The magnetization curve of the spin-½ Heisenberg checkerboard ladder

Each cell n ∈ ℤ has spins aₙ, bₙ, cₙ and dₙ of length ½ (ħ = 1), and

H = H₀ − h Sᶻ_total, with H₀ = Σₙ [aₙ·cₙ + bₙ·dₙ + cₙ·aₙ₊₁ + dₙ·bₙ₊₁ + aₙ·bₙ + cₙ·dₙ + 0.5 (aₙ·dₙ + bₙ·cₙ)].

Bound M, the ground state's Sᶻ per cell, for h ≥ 0.

Bounds on energies, M and h are rounded outwards (lower ones down, upper ones up). Widths come from the printed bounds.

Let e(h) be the ground-state energy per cell. At h = 0.5, the translates of

K = a₂·c₂ + b₂·d₂ + c₂·a₃ + d₁·b₂ + a₂·b₂ + c₂·d₂ + 0.5 a₂·d₂ + 0.5 b₂·c₂ − 0.35 aᶻ₂ − 0.15 aᶻ₃ − 0.5 bᶻ₂ − 0.5 cᶻ₂ − 0.15 dᶻ₁ − 0.35 dᶻ₂

add up to H. The lowest sectors of K begin at −2.118 for total Sᶻ = −1 (15 states), −2.259 for 0 (20), −2.388 for 1 (15) and −1.186 for 2 (6). So e(0.5) ≥ −2.388.

Below, L ≤ e comes in the same way from clusters of up to ten spins, with the best added operator that cancels between translates. These are separate certificates, which are not printed, and L(0.5) = −2.146 improves on the bound from K. A matrix-product state with ⟨H₀⟩ ≤ ε and magnetization m (both rounded safely) gives e ≤ U = ε − hm, rounded up. Reversing all spins shows that M ≥ 0 for h > 0. A ground state at h is a trial state at h′, so (h′ − h)M ≤ U(h) − L(h′), and the best h′ on each side gives the last column. A cluster certificate proves M = 2 for h > 3.001.

h | ε | m | U | L | proved M
0 | −2.1196 | 0 | −2.1196 | −2.139 | within ±0.053
0.25 | −2.1196 | 0 | −2.1196 | −2.14 | 0 to 0.11
0.5 | −2.1196 | 0 | −2.1196 | −2.146 | 0 to 0.29
0.75 | −1.9745 | 0.2307 | −2.1475 | −2.192 | 0.01 to 0.49
1 | −1.837 | 0.3885 | −2.2255 | −2.286 | 0.15 to 0.63
1.25 | −1.6721 | 0.535 | −2.3408 | −2.391 | 0.29 to 0.77
1.5 | −1.4679 | 0.6835 | −2.4931 | −2.536 | 0.41 to 0.91
1.75 | −1.214 | 0.8396 | −2.6833 | −2.724 | 0.58 to 1.05
2 | −0.9167 | 1 | −2.9167 | −2.945 | 0.77 to 1.18
2.25 | −0.624 | 1.1347 | −3.177 | −3.211 | 0.92 to 1.34
2.5 | −0.2104 | 1.3088 | −3.4824 | −3.512 | 1.08 to 1.49
2.75 | 0.3128 | 1.5078 | −3.8336 | −3.853 | 1.28 to 1.67
3 | 1.75001 | 2 | −4.24999 | −4.25001 | 1.58 to 2
3.25 | 1.75 | 2 | −4.75 | −4.75 | 2

The trial energy −2.1196 exceeds L(0.75) by at most 0.0724, so M ≤ 0.0724/(0.75 − h) below 0.75. For 0 < h ≤ 0.375, this keeps M within 0 to 0.20. The trial state at h = 0 has, averaged over n, ⟨aₙ·cₙ⟩ = −0.249, ⟨bₙ·dₙ⟩ = −0.249, ⟨cₙ·aₙ₊₁⟩ = −0.433, ⟨dₙ·bₙ₊₁⟩ = −0.433, ⟨aₙ·bₙ⟩ = −0.459, ⟨cₙ·dₙ⟩ = −0.459, ⟨aₙ·dₙ⟩ = 0.162 and ⟨bₙ·cₙ⟩ = 0.162.

At h = 0.25, the rows 0 and 0.5 give (−2.139 + 2.1196)/0.25 ≤ M ≤ (−2.1196 + 2.146)/0.25. That interval depends on the cluster (a run of sites in the order a₁, b₁, c₁, d₁, a₂, …) as follows.

best of up to three clusters of each length, by the sum of both L | L(0) | L(0.5) | M(0.25) | width, as a part of saturation | time
d₁…a₃ | −2.235 | −2.388 | 0 to 1.08 | 54% | 0.1 s
a₁…c₂ | −2.222 | −2.273 | 0 to 0.62 | 31% | 0.2 s
c₁…b₃ | −2.205 | −2.208 | 0 to 0.36 | 18% | 0.4 s
a₁…a₃ | −2.163 | −2.168 | 0 to 0.20 | 10% | 2 s
first table (up to 10 spins) | −2.139 | −2.146 | 0 to 0.11 | 5.5% | 7 s

The rounded table can't prove an exactly flat plateau, but it limits how wide one can be. A state of magnetization M has ⟨H₀⟩ ≥ L + hM for every row of the first table. To be a ground state it must lie at or below every trial energy, which is possible only between the fields listed here for chosen values of M.

M | ⟨H₀⟩ ≥ | lowest h | highest h
0 | −2.139 | 0 | (−1.9745 + 2.139)/0.2307 ≤ 0.72
1 | −0.945 | (−0.945 + 1.214)/(1 − 0.8396) ≥ 1.67 | (−0.2104 + 0.945)/(1.3088 − 1) ≤ 2.38